Local energies for the transverse-field Ising model on a star with four arms

The bonds ⟨ij⟩ are 1–2, 1–3, 1–4, 1–5. With Pauli matrices, H = Σ J ZᵢZⱼ − Σ h Xᵢ. Enclose the lowest eigenvalue E₀ for
  (a) J = −1; h = 1 on site 1 and 3 elsewhere
  (b) J = −2; h = 1

Bounds are rounded outwards (lower ones down, upper ones up). Percentages come from the rounded numbers as printed.

(a) No off-diagonal element is positive, so by Perron–Frobenius some ground state is nonnegative and has every symmetry. Up to the site permutations (2 3 4 5) and (2 3), and flipping all spins, the amplitudes (with their weights) are ψ₁ on ↑↑↑↑↑ (2), ψ₂ on ↓↑↑↑↑ (2), ψ₃ on ↑↓↑↑↑ (8), ψ₄ on ↓↓↑↑↑ (8), ψ₅ on ↑↓↓↑↑ (12). The weight w counts the configurations that share an amplitude. H is symmetric for the squared norm Σ wψ², and ⟨H⟩ = Σ wψ(Hψ)/Σ wψ². On the amplitudes, H acts as
  (Hψ)₁ = −4ψ₁ − ψ₂ − 12ψ₃
  (Hψ)₂ = −ψ₁ + 4ψ₂ − 12ψ₄
  (Hψ)₃ = −3ψ₁ − 2ψ₃ − ψ₄ − 9ψ₅
  (Hψ)₄ = −3ψ₂ − ψ₃ + 2ψ₄ − 9ψ₅
  (Hψ)₅ = −6ψ₃ − 6ψ₄ − ψ₅
The row sums are −17, −9, −15, −11, −13, so E₀ ≥ −17 (Gershgorin).

For any positive ψ, the lowest level is a weighted average of the entry-by-entry ratios Hψ/ψ, as the overlap of ψ with that nonnegative ground state shows. So the least ratio is a lower bound (Barta), while ⟨H⟩ is an upper bound. ψ = (6, 3, 5, 4, 4) gives Hψ = (−87, −42, −68, −42, −58), with ratios −14.5, −14, −13.6, −10.5, −14.5. The least gives E₀ ≥ −29/2 = −14.5, and ⟨H⟩ = (−1044 − 252 − 2720 − 1344 − 2784)/(72 + 18 + 200 + 128 + 192) = −4072/305 ≤ −13.3508.

ψ = (17, 7, 13, 8, 10) gives Hψ = (−231, −85, −175, −108, −136), with ratios of about −13.59, −12.14, −13.46, −13.5, −13.6. The least gives E₀ ≥ −68/5 = −13.6, and ⟨H⟩ = (−7854 − 1190 − 18200 − 6912 − 16320)/(578 + 98 + 1352 + 512 + 1200) ≤ −13.4962.

ψ = (81, 30, 61, 37, 47) gives Hψ = (−1086, −405, −825, −500, −635), with ratios of about −13.41, −13.5, −13.52, −13.51, −13.51. The least gives E₀ ≥ −825/61 ≥ −13.5246, and ⟨H⟩ = (−175932 − 24300 − 402600 − 148000 − 358140)/(13122 + 1800 + 29768 + 10952 + 26508) ≤ −13.4993.

Hence −13.5246 ≤ E₀ ≤ −13.4993, a gap of 0.27% of the trial energy's depth below the best unsymmetrized configuration (at −4). Numerically (uncertified) E₀ ≈ −13.4995, so the lower bound has over 99% of the slack.

(b) Now
  (Hψ)₁ = −8ψ₁ − ψ₂ − 4ψ₃
  (Hψ)₂ = −ψ₁ + 8ψ₂ − 4ψ₄
  (Hψ)₃ = −ψ₁ − 4ψ₃ − ψ₄ − 3ψ₅
  (Hψ)₄ = −ψ₂ − ψ₃ + 4ψ₄ − 3ψ₅
  (Hψ)₅ = −2ψ₃ − 2ψ₄ − ψ₅
The row sums are −13, 3, −9, −1, −5, so E₀ ≥ −13.

ψ = (6, 1, 2, 1, 1) gives Hψ = (−57, −2, −18, −2, −7), with ratios −9.5, −2, −9, −2, −7. The least gives E₀ ≥ −19/2 = −9.5, and ⟨H⟩ = (−684 − 4 − 288 − 16 − 84)/(72 + 2 + 32 + 8 + 12) = −538/63 ≤ −8.5396.

ψ = (11, 1, 3, 1, 1) gives Hψ = (−101, −7, −27, −3, −9), with ratios of about −9.18, −7, −9, −3, −9. The least gives E₀ ≥ −101/11 ≥ −9.1819, and ⟨H⟩ = (−2222 − 14 − 648 − 24 − 108)/(242 + 2 + 72 + 8 + 12) = −377/42 ≤ −8.9761.

ψ = (68, 5, 17, 3, 5) gives Hψ = (−617, −40, −154, −25, −45), with ratios of about −9.07, −8, −9.06, −8.33, −9. The least gives E₀ ≥ −617/68 ≥ −9.0736, and ⟨H⟩ = (−83912 − 400 − 20944 − 600 − 2700)/(9248 + 50 + 2312 + 72 + 300) ≤ −9.0599.

Hence −9.0736 ≤ E₀ ≤ −9.0599, a gap of 1.3% of the trial energy's depth below the best unsymmetrized configuration (at −8). Numerically E₀ ≈ −9.0606, so the lower bound has 95% of the slack.